A particle in a floor plan of 13 rectangles

· A B · ·
· C D E ·
· F G H I
J K L M ·

The columns are 2, 2, 4, 4 and 2 wide, and the rows, from the top, 2, 2, 4 and 1 high. Bound the lowest eigenvalue λ of the continuum −∇² in the lettered region, with ψ = 0 on its walls. How is the kinetic energy shared between the directions?

Bounds, including the ranges in percent, are rounded outwards (lower ones down, upper ones up). Gaps and those ranges come from the printed bounds.

Enlarging the region lowers λ, so the enclosing 14×9 box gives λ ≥ π²(1/196 + 1/81) ≥ 0.1722. Rounding it into a disc of the same area 92 also lowers it (Faber–Krahn), so λ ≥ 2.4048²π/92 ≥ 0.1974. Along a wall-to-wall chord of length ℓ, the kinetic energy is at least π²/ℓ² per unit probability. Summed over the axis-parallel chords through a point, 1/ℓ² is 1/144 + 1/81 = 25/1296 in F, G, K and L; 1/100 + 1/81 = 181/8100 in C and D; 1/144 + 1/49 = 193/7056 in H and M; 1/100 + 1/49 = 149/4900 in E; 1/81 + 1/36 = 13/324 in A and B; 1/144 + 1/16 = 5/72 in I; and no less in J. So λ ≥ 25π²/1296 ≥ 0.1903.

The inscribed 10×7 rectangle CDEFGHKLM gives λ ≤ 149π²/4900 ≤ 0.3002. A better trial state mixes the normalized ground states of three rectangles, each extended by zero: u₁ on CDEFGHKLM (10×7, level 0.3002), u₂ on ABCDFGKL (6×9, level 0.3961) and u₃ on FGHI (12×4, level 0.6854). Where they overlap, (∫uᵢuⱼ, ∫∇uᵢ·∇uⱼ) is (0.669, 0.148) for u₁u₂; (0.826, 0.224) for u₁u₃; (0.421, 0.0802) for u₂u₃. These are rounded to the safe side, and ψ = 10u₁ + 4u₂ + u₃ has ∫ψ² ≥ 190.408 and ∫|∇ψ|² ≤ 54.0046, so λ ≤ 0.2837.

Hersch's method gives each shared edge its own number p, and adds p∫ψ² over that edge to the energy on one side and −p∫ψ² on the other, which changes nothing in total. Each rectangle then separates into intervals with these Robin coefficients at their ends (∞ at walls), and λ is at least the lowest rectangle's level. The table gives each interval's two coefficients and its ground state, with rounded constants and coordinates measured within the rectangle, and adds up the exact levels, each rounded down.

rectangle | x ends: ground state | y ends: ground state | level ≥
A | (∞, −0.49): sin(0.122x) | (−0.34, ∞): sin(0.475(2−y)) | 0.0149 + 0.2252 = 0.2401
B | (0.49, ∞): sin(0.570(4−x)) | (−0.55, ∞): sinh(0.277(2−y)) | 0.3251 − 0.0766 = 0.2485
C | (∞, −0.39): sin(0.397x) | (−0.07, 0.34): cos(0.306y + 0.22) | 0.1579 + 0.0938 = 0.2517
D | (0.39, 0.27): cos(0.364x − 0.82) | (−0.13, 0.55): sin(0.328(2−y) + 0.54) | 0.1327 + 0.1075 = 0.2402
E | (−0.27, ∞): sinh(0.123(4−x)) | (−0.31, ∞): sin(0.514(2−y)) | −0.0153 + 0.2642 = 0.2489
F | (∞, −0.42): sin(0.341x) | (0.92, 0.07): sin(0.351y + 0.36) | 0.1162 + 0.1230 = 0.2392
G | (0.42, 0.1): cos(0.311x − 0.93) | (0.94, 0.13): sin(0.379y + 0.38) | 0.0967 + 0.1439 = 0.2406
H | (−0.1, 0.73): sin(0.212(4−x) + 0.28) | (0.97, 0.31): sin(0.440y + 0.43) | 0.0448 + 0.1934 = 0.2382
I | (−0.73, ∞): sinh(0.615(2−x)) | (∞, ∞): sin(πy/4) | −0.3785 + 0.6168 = 0.2383
J | (∞, −3.1): sinh(3.10x) | (∞, ∞): sin(πy) | −9.6099 + 9.8696 = 0.2597
K | (3.1, −0.42): sin(0.117x + 0.038) | (∞, −0.92): sin(0.486y) | 0.0136 + 0.2361 = 0.2497
L | (0.42, 0): cos(0.256(4−x)) | (∞, −0.94): sin(0.422y) | 0.0654 + 0.1778 = 0.2432
M | (0, ∞): cos(πx/8) | (∞, −0.97): sin(0.299y) | 0.1542 + 0.0894 = 0.2436

Hence λ ≥ 0.2382, set by H. Subdividing tightens this. Each row below uses the optimal p on its grid for the lower bound, and Rayleigh–Ritz with piecewise biquadratic functions for the upper one. Graded parts grow as 1:3:5:… from both ends.

parts per side | numbers p | functions | lower | upper | gap/upper | time
1 | 17 | 35 | 0.2407 | 0.2535 | 5.0% | 8 ms
2 equal | 86 | 173 | 0.2448 | 0.2518 | 2.8% | 20 ms
4 equal | 380 | 761 | 0.2477 | 0.2512 | 1.4% | 40 ms
8 equal | 1592 | 3185 | 0.2493 | 0.2509 | 0.64% | 0.2 s
8 graded | 1592 | 3185 | 0.24998 | 0.25072 | 0.30% | 0.3 s
16 graded | 6512 | 13025 | 0.25047 | 0.25069 | 0.088% | 0.8 s

The certificate's 0.2382 closes 77% of the gap between Faber–Krahn's 0.1974 and the upper bound 0.25069.

Let T be the ground state's kinetic energy along the x axis. Multiplying that term by t is the same as dividing lengths along the axis by √t, and the new level is at most 0.25069 + (t − 1)T.

t | lower | upper | hence
0.25 | 0.16747 | 0.16762 | T ≤ 0.111
0.64 | 0.21451 | 0.21479 | T ≤ 0.101
0.81 | 0.23194 | 0.23226 | T ≤ 0.0987
1.21 | 0.26977 | 0.27018 | T ≥ 0.0908
1.44 | 0.29031 | 0.29076 | T ≥ 0.0900
4 | 0.49819 | 0.49896 | T ≥ 0.0825

With 0.25047 ≤ λ ≤ 0.25069, T is 36% to 40% of λ along x (the best trial state has 37.8%).